Two qubits with YY coupling, and one mode with transverse coupling

With Pauli matrices X, Y, Z and an untruncated oscillator a, in units of a's quantum,
H = 0.25(Z₁ + Z₂) + 0.5Y₁Y₂ + a†a + 0.4(X₁ + X₂)(a + a†).
Bound the ground energy E from below, by sums of squares and by constraints on the ground state's moments.

Bounds are rounded outwards (lower ones down, upper ones up). Gaps and percentages come from the printed numbers, unless stated otherwise.

H is real and commutes with Z₁Z₂(−1)^(a†a) and the relabelling (2 → 1, 1 → 2). A Ritz state with up to 10 quanta gives E ≤ −1.01102910, which is S ≈ 0.304 below the uncoupled level at −0.707. Dropping the square A†A with A = 0.4(X₁ + X₂) + a leaves −0.32 + 0.25(Z₁ + Z₂) − 0.32X₁X₂ + 0.5Y₁Y₂, so E ≥ −1.2805, a gap of 0.89 S.

Any other squares A†A may be dropped too, if what remains acts on the qubits alone. Letting A combine a, a† and qubit operators of the same symmetry gives −1.0503, closing 85% of that gap. Further terms in A, the best pair first, with the runners-up in brackets:
Z₁Z₂a and Z₁Z₂a†: −1.0180, 97% closed (in their place, the pair with Y₁Y₂a would reach about −1.0188 and that with X₁X₂a −1.0377).
X₁X₂a and X₁X₂a†: −1.0133, 99% closed (in their place, the pair with Y₁Y₂a would reach about −1.0133 and that with (Z₁a + Z₂a) −1.0156).

Pruned and rounded, such a certificate is H = R + Σ Qᵢⱼvᵢ†vⱼ, with Q positive semidefinite and given by its lower triangle:
v = (X₁ + X₂, X₁Z₂ + Z₁X₂, i(Y₁Z₂ + Z₁Y₂), a, a†, Z₁Z₂a, Z₁Z₂a†),
Q = [0.078; −0.022, 0.021; 0.073, −0.04, 0.137; 0.122, 0.022, −0.001, 0.458; 0.022, −0.022, 0.044, −0.031, 0.026; 0.074, −0.027, 0.203, −0.03, 0.03, 0.478; 0.029, −0.027, 0.053, −0.03, 0.03, 0.031, 0.038].
Expanding reproduces H's terms with oscillators, here up to adjoints and relabelling:
X₁a: 0.122 + 0.022 + 0.203 + 0.053 = 0.4
a†a: 0.458 + 0.026 + 0.478 + 0.038 = 1
iY₁a: 0.027 − 0.027 = 0
X₁Z₂a: 0.022 − 0.022 = 0
iY₁Z₂a: −0.074 + 0.029 + 0.001 + 0.044 = 0
a²: −0.031 + 0.031 = 0
Z₁Z₂a²: −0.03 + 0.03 = 0
Z₁Z₂a†a: −2·0.03 + 2·0.03 = 0
What remains is R = −0.536 + 0.214(Z₁ + Z₂) − 0.43X₁X₂ + 0.166Y₁Y₂ + 0.232Z₁Z₂, whose lowest eigenvalue gives E ≥ −1.038. This short version closes 90% of the first gap.

Allowing every A that is linear in the oscillator is the same as minimizing ⟨H⟩ over moments of degree 2 with all ⟨A†A⟩ ≥ 0, and gives −1.0130. An eigenstate also has ⟨[H, O]⟩ = 0, which that optimum violates. Of the most violated cases, these four gain most, with shares from unrounded bounds:
[H, X₁Z₂a] = −0.4Z₂ − 0.4iX₁Y₂ − X₁Z₂a + 0.5iY₁Z₂a − 0.8i(X₁Y₂a² + X₁Y₂a†a) has the mean −0.074. Imposed alone, it closes 87% of what is left.
[H, iY₁a] = −0.4Z₁ − 0.4iY₁X₂ + 0.5X₁a − iY₁a − 0.8(Z₁a² + Z₁a†a) has the mean 0.074. Imposed alone, it closes 76% of what is left.
[H, X₁X₂a²] = −0.8(X₁a + X₂a) − 2X₁X₂a² + 0.5i(X₁Y₂a² + Y₁X₂a²) has the mean 0.11. Imposed alone, it closes 73% of what is left.
[H, X₁a] = −0.4 − 0.4X₁X₂ − X₁a + 0.5iY₁a − iZ₁Y₂a has the mean 0.011. Imposed alone, it closes 5.6% of what is left.
A ground state has ⟨O†[H, O]⟩ ≥ 0 as well, since O cannot lower its energy. One case limits the fourth moment:
O = a²: ⟨0.8(X₁a†²a + X₂a†²a) + 2a†²a²⟩ ≤ 0.

In the table O runs over the products whose commutator fits the degree, and ⟨Oᵢ†[H, Oⱼ]⟩ is a positive matrix.
constraints | moments | lower bound | gap/S | time
degree 2: squares | 19 | −1.0130 | 0.0065 | 10 ms
and [H, O] | 19 | −1.01116 | 4.3e-4 | 20 ms
and O†[H, O] | 19 | −1.01116 | 4.3e-4 | 40 ms
degree 4: squares alone | 44 | −1.0130 | 0.0065 | 40 ms
and O†[H, O] for O = a² | 44 | −1.011046 | 5.6e-5 | 30 ms
and [H, O] | 44 | −1.0110310 | 6.3e-6 | 30 ms
and O†[H, O] | 44 | −1.01102914* | 1.3e-7 | 0.1 s
*Proved, but the solver was too inaccurate to tell whether these constraints give more.
Squares of degree 4 alone gain nothing, as their quartic terms cannot cancel. The solver's residuals are bounded with the ground state's ‖aᵏψ‖ ≤ 0.8ᵏ, which follows from taking those powers for O. Maximizing ⟨H⟩ under the last row's constraints gives E ≤ −1.0110290 with no trial state.

With ⟨H⟩ held below the Ritz bound, the sixth row encloses these moments of the equal mixture of ground states:
moment | first row's optimum (uncertified) | proved
⟨Z₁⟩ | −0.476 | [−0.4964, −0.4962]
⟨Y₁Y₂⟩ | −0.564 | [−0.5540, −0.5538]
⟨X₁a⟩ | −0.481 | [−0.4618, −0.4616]
⟨a²⟩ | 0.384 | [0.3693, 0.3695]
⟨a†a⟩ | 0.276 | [0.2528, 0.2529]